The ground-state spin of Cu₁₄ as a ring of 14 with second-neighbour bonds

All 14 sites are Cu²⁺ (s = 1/2). H = Σ J Sᵢ·Sⱼ over 28 bonds (model values, cm⁻¹):
J = 30 on 1–2, 1–14, 2–3, 3–4, 4–5, 5–6, 6–7, 7–8, 8–9, 9–10, 10–11, 11–12, 12–13, 13–14
J = 20 on 1–3, 1–13, 2–4, 2–14, 3–5, 4–6, 5–7, 6–8, 7–9, 8–10, 9–11, 10–12, 11–13, 12–14
Without diagonalizing, which total spin from 0 to 7 has the least energy E(S)? M is the total Sᶻ.

Bounds are rounded outwards (lower ones down, upper ones up). Differences and the percentage come from the printed bounds.

Lieb–Mattis fails on the loop 1–2–3–1, with its 3 antiferromagnetic bonds. A best collinear state turns 2, 3, 6, 7, 10, 13 down and frustrates 1–14, 2–3, 4–5, 6–7, 8–9, 9–11, 11–12, 12–14, for an energy −175 + 2×55 = −65 and |M| = 1. Others tie with it at |M| = 0.

S(A) sums the spins on the sites A, and a ⊗ b → c gives the sizes of two spins and of their sum. In a coupled state Sᵢ acts as gᵢS(A) (projection theorem), with g = 1 at first. Joining A to B adds the energy K times the product S(A)·S(B), where K = Σ J gᵢgⱼ over the bonds between them:
  S₈ with S₉, 1/2 ⊗ 1/2 → 0: product (0 − 0.75 − 0.75)/2 = −0.75, K = 30, energy −22.5.
  S₁₂ with S₁₃, 1/2 ⊗ 1/2 → 0: product (0 − 0.75 − 0.75)/2 = −0.75, K = 30, energy −22.5.
  S₁ with S₁₄, 1/2 ⊗ 1/2 → 0: product (0 − 0.75 − 0.75)/2 = −0.75, K = 30, energy −22.5.
  S₄ with S₅, 1/2 ⊗ 1/2 → 0: product (0 − 0.75 − 0.75)/2 = −0.75, K = 30, energy −22.5.
  S₂ with S₃, 1/2 ⊗ 1/2 → 0: product (0 − 0.75 − 0.75)/2 = −0.75, K = 30, energy −22.5.
  S₁₀ with S₁₁, 1/2 ⊗ 1/2 → 0: product (0 − 0.75 − 0.75)/2 = −0.75, K = 30, energy −22.5.
  S₆ with S₇, 1/2 ⊗ 1/2 → 0: product (0 − 0.75 − 0.75)/2 = −0.75, K = 30, energy −22.5.
So min E ≤ −7×22.5 = −157.5, with S = 0. A matrix-product state certifies E(0) ≤ −164.45. Any sector with a lower bound above that is out.

Split H − 77.5M into solvable pieces and their symmetry images, whose minima add up to a lower bound. M′ is a piece's own M:
  5 S₁·S₃ − 5M′ is least at 1/2 ⊗ 1/2 → 0: 5×(−0.75) − 5×0 = −3.75 [14 images]
  7.5 S(1,2,3)² − 22.5M′ is least at spin 1/2: 7.5×0.75 − 22.5×(1/2) = −5.625 [14 images]
Bonds in several pieces get their full J: 2×15 = 30 on 1–2; 15 + 5 = 20 on 1–3 (and bonds equivalent by symmetry). The pieces' fields total 3×22.5 + 2×5 = 77.5 on every site. Subtract the squares' s(s+1) terms, 236.25. The sum is −14×3.75 − 14×5.625 − 236.25 = −367.5, so at M = S, E(S) ≥ −367.5 + 77.5S. That reaches −164.45 at S ≈ 2.62, and excludes S ≥ 3.

A moment bound minimizes ⟨H⟩ requiring only ⟨O†O⟩ ≥ 0 for spin polynomials O of a given degree (at degree 3, scalars and vectors on connected sites), and that S² acts as S(S+1) in the moments used. Optimality adds two facts about a sector's lowest state: ⟨[H, Sᵢ·Sⱼ×Sₖ]⟩ = 0, and ⟨[O, [H, O]]⟩ ≥ 0 for O = Σ c Sᵢ·Sⱼ. Certified bounds on E(S) (costs are for S = 0), with a dash where one wasn't run:
S | multiplets | degree 1 (7 moments, <0.1 s) ≥ | degree 2 (145, 0.2 s) ≥ | + optimality (145, 0.4 s) ≥ | + degree 3 (624, 1 s) ≥ | trial ≤
0 | 429 | −259.30 | −168.23 | −167.68 | −165.06 | −164.45
1 | 1001 | −248.63 | −159.95 | −158.98 | −153.84 | −148.47
2 | 1001 | −227.29 | −137.57 | – | – | –
The spins not listed are already excluded.

Degree 1 removes none; degree 2 removes S = 1 and 2. E(0) is enclosed to 0.61 cm⁻¹ (0.37% of 164.45). So the ground state has S = 0. The lowest level of another spin lies between −153.84 + 164.45 = 10.61 and −148.47 + 165.06 = 16.59 cm⁻¹ higher.

Uncertified, symmetrized ⟨Sᵢ·Sⱼ⟩ at S = 0 in the last relaxation (trial state in brackets), for one bond of each symmetry class: −0.26 (−0.28) on 1–2, −0.20 (−0.17) on 1–3.